Casimir bounds for Cr₈ as a ring of 8 with third-neighbour bonds

All 8 sites are Cr³⁺ (s = 3/2). H = Σ J Sᵢ·Sⱼ over 16 bonds (model values, cm⁻¹):
J = 20 on 1–2, 1–8, 2–3, 3–4, 4–5, 5–6, 6–7, 7–8
J = 4 on 1–4, 1–6, 2–5, 2–7, 3–6, 3–8, 4–7, 5–8
Bound E₀, the lowest of its 65,536 energies, by splitting H into solvable pieces.

Bounds are rounded outwards (lower ones down, upper ones up). Gaps, the slack and its shares come from the printed numbers.

If H is a sum of pieces, E₀ is at least the sum of their lowest eigenvalues. S(A) sums the spins on the sites A, so S(A)² = Σ s(s+1) + 2Σ Sᵢ·Sⱼ. Two such spins of sizes a and b, coupled to c (written a ⊗ b → c), have S(A)·S(B) = [c(c+1) − a(a+1) − b(b+1)]/2. Images are under the 16 symmetries generated by (2 8)(3 7)(4 6) and (1 2 3 4 5 6 7 8).

Minimizing each bond, E₀ ≥ −8×20×(3/2)×(3/2 + 1) − 8×4×(3/2)×(3/2 + 1) = −720. That would need S₁·S(2,4,6,8) = −4×3.75 = −15, below its minimum −10.5.

A star is a site with some of its neighbours. A linear program shares the couplings among stars:
  2 S₁·S(2,4,6,8) ≥ −2×(3/2)×(6 + 1) = −21 [8 images]
  8 S₁·S(2,8) ≥ −8×(3/2)×(3 + 1) = −48 [8 images]
Pairs in several pieces get their full J: 2×8 + 2×2 = 20 on 1–2; 2×2 = 4 on 1–4 (and pairs equivalent by symmetry). So E₀ ≥ −8×21 − 8×48 = −552. Bicliques such as S(1,3,5,7)·S(2,4,6,8) gain nothing.

Any state's mean energy bounds E₀ from above. A collinear state with 2, 4, 6, 8 down satisfies every bond and gives −8×45 − 8×9 = −432. In a coupled state Sᵢ acts as gᵢS(A) (projection theorem), with g = 1 at first. Joining A to B adds the energy K times the product S(A)·S(B), where K = Σ J gᵢgⱼ over the bonds between them:
  Align S(1,3,5,7) to 6: g = 1/4.
  Align S(2,4,6,8) to 6: g = 1/4.
  S(1,3,5,7) with S(2,4,6,8), 6 ⊗ 6 → 0: product (0 − 42 − 42)/2 = −42, K = 8×20×(1/4)×(1/4) + 8×4×(1/4)×(1/4) = 12, energy −504.
So E₀ ≤ −504, with S = 0.

method | certified E₀ | relative gap to −523.62
16 bonds | ≥ −720.00 | 38%
+ 88 stars | ≥ −552.00 | 5.4%
+ 121 bicliques | ≥ −552.00 | 5.4%
+ mixtures of S(A)², S(B)², S(A)·S(B) (<0.1 s) | ≥ −552.00 | 5.4%
SDP, ⟨O†O⟩ ≥ 0 for O linear in the spins (4 moments, <0.1 s) | ≥ −720.01 | 38%
SDP, O quadratic (42 moments, <0.1 s) | ≥ −525.10 | 0.28%
collinear | ≤ −432.00 | 17%
coupled | ≤ −504.00 | 3.7%
matrix-product state (44 multiplets kept, S = 0, 0.6 s) | ≤ −523.62 | 0

Uncertified ⟨Sᵢ·Sⱼ⟩, averaged over images, in the matrix-product state (coupled state in brackets): −2.83 (−2.63) on 1–2, −2.20 (−2.63) on 1–4. The last split's slack, −523.62 + 552 = 28.38, divides among its pieces by how far their means in that state (from unrounded correlations) exceed their minima:
piece | mean | minimum | share with images
8 S₁·S(2,8) | −45.33 | −48 | 75%
2 S₁·S(2,4,6,8) | −20.12 | −21 | 25%